A two-electron InSb quantum dot in a magnetic field

Two electrons move in a continuous plane with ħω₀ = 2 meV of parabolic confinement and a perpendicular field of 0.3 T. InSb is modelled by one band with m* = 0.014, dielectric constant 16.8 and |g*| = 51, taking 1 hartree = 27211.4 meV and μ_B = 0.057884 meV/T as exact. Is the ground state a singlet or a triplet?

Bounds on ε, on energies and on the fields at which levels change order are rounded outwards (lower ones down, upper ones up). Percentages come from the printed bounds.

In meV, ½ħω_c = 0.057884 × 0.3/0.014 = 1.2404, ħω = √(2² + 1.2404²) = 2.3534, and the effective hartree is 27211.4 × 0.014/16.8² = 1.3498. So the relative motion is p² + r²/4 + λ/r with λ = √(1.3498/2.3534) = 0.75733. If λ/r raises its lowest level of angular momentum m by ε, the energy is 2.3534(2 + m + ε) − 1.2404m, less 51 × 0.057884 × 0.3 = 0.8856 for the triplets of odd m. Only m ≥ 0 can win.

In the free state, Bazley gives ε ≥ min(λ/⟨r⟩, 2), and first order ε ≤ λ⟨r⟩/(2m + 1). The tangent 1/r ≥ 3/2a − r²/2a³ leaves an oscillator.
m | ⟨r⟩ | Bazley | a | tangent | first order
0 | √(π/2) | 0.604 | 1.6 | 0.7100 + 1(√0.6302 − 1), so 0.503 | 0.950
1 | (3/2)√(π/2) | 0.402 | 2.1 | 0.54095 + 2(√0.83645 − 1), so 0.370 | 0.475
2 | (15/8)√(π/2) | 0.322 | 2.5 | 0.4544 + 3(√0.9031 − 1), so 0.305 | 0.356

Now let f be that state times n powers of r. Rayleigh–Ritz gives upper bounds, and the inner projection λ/r ≥ λ|g⟩⟨g|r|g⟩⁻¹⟨g|, on the functions g = (free Hamiltonian − energy)f, gives lower ones.
m | at λ = 0 | simple bounds | n = 8
0 | 4.707 | [6.128, 6.943] | [6.57369, 6.57370]
1 | 4.934 | [5.880, 6.053] | [6.00959, 6.00960]
2 | 6.933 | [7.690, 7.771] | [7.75595, 7.75596]
The tangent at a = 2.9 puts m = 3 above 7.785 even with the Zeeman term, and rises by about 1.0 for each further m. So the ground state is the m = 1 triplet, with the m = 0 singlet 0.56409 to 0.56411 meV higher. The simple bounds already decide among the listed m.

The first five m have these energies at other fields, where a higher m may lie lower.
B (T) | ħω | λ | m = 0 | m = 1 | m = 2 | m = 3 | m = 4
0 | √(4 + 0²) = 2.000 | 0.8215 | [5.699, 5.700] | [6.988, 6.989] | [8.757, 8.758] | [10.636, 10.637] | [12.558, 12.559]
0.075 | √(4 + 0.31009²) = 2.0239 | 0.8167 | [5.758, 5.759] | [6.534, 6.535] | [8.237, 8.238] | [9.607, 9.608] | [11.465, 11.466]
0.15 | √(4 + 0.6202²) = 2.094 | 0.8029 | [5.932, 5.933] | [6.231, 6.232] | [7.911, 7.912] | [8.817, 8.818] | [10.654, 10.655]
0.45 | √(4 + 1.8606²) = 2.7316 | 0.7030 | [7.496, 7.497] | [6.167, 6.168] | [8.093, 8.094] | [7.492, 7.493] | [9.601, 9.602]
0.6 | √(4 + 2.481²) = 3.187 | 0.6508 | [8.593, 8.594] | [6.565, 6.566] | [8.744, 8.745] | [7.524, 7.525] | [9.902, 9.903]
0.9 | √(4 + 3.7211²) = 4.2245 | 0.5653 | [11.052, 11.053] | [7.749, 7.750] | [10.563, 10.564] | [8.230, 8.231] | [11.276, 11.277]

These selected pairs of levels provably change order:
m | n | between (T) | width/upper end | time
0 and 1 | 2 | 0.1990 and 0.2002 | 0.60% | 0.27 s
0 and 1 | 3 | 0.19959 and 0.19966 | 0.035% | 0.26 s
0 and 1 | 4 | 0.19962 and 0.19963 | 0.0050% | 0.27 s
1 and 3 | 8 | 1.44751 and 1.44752 | 0.00069% | 0.29 s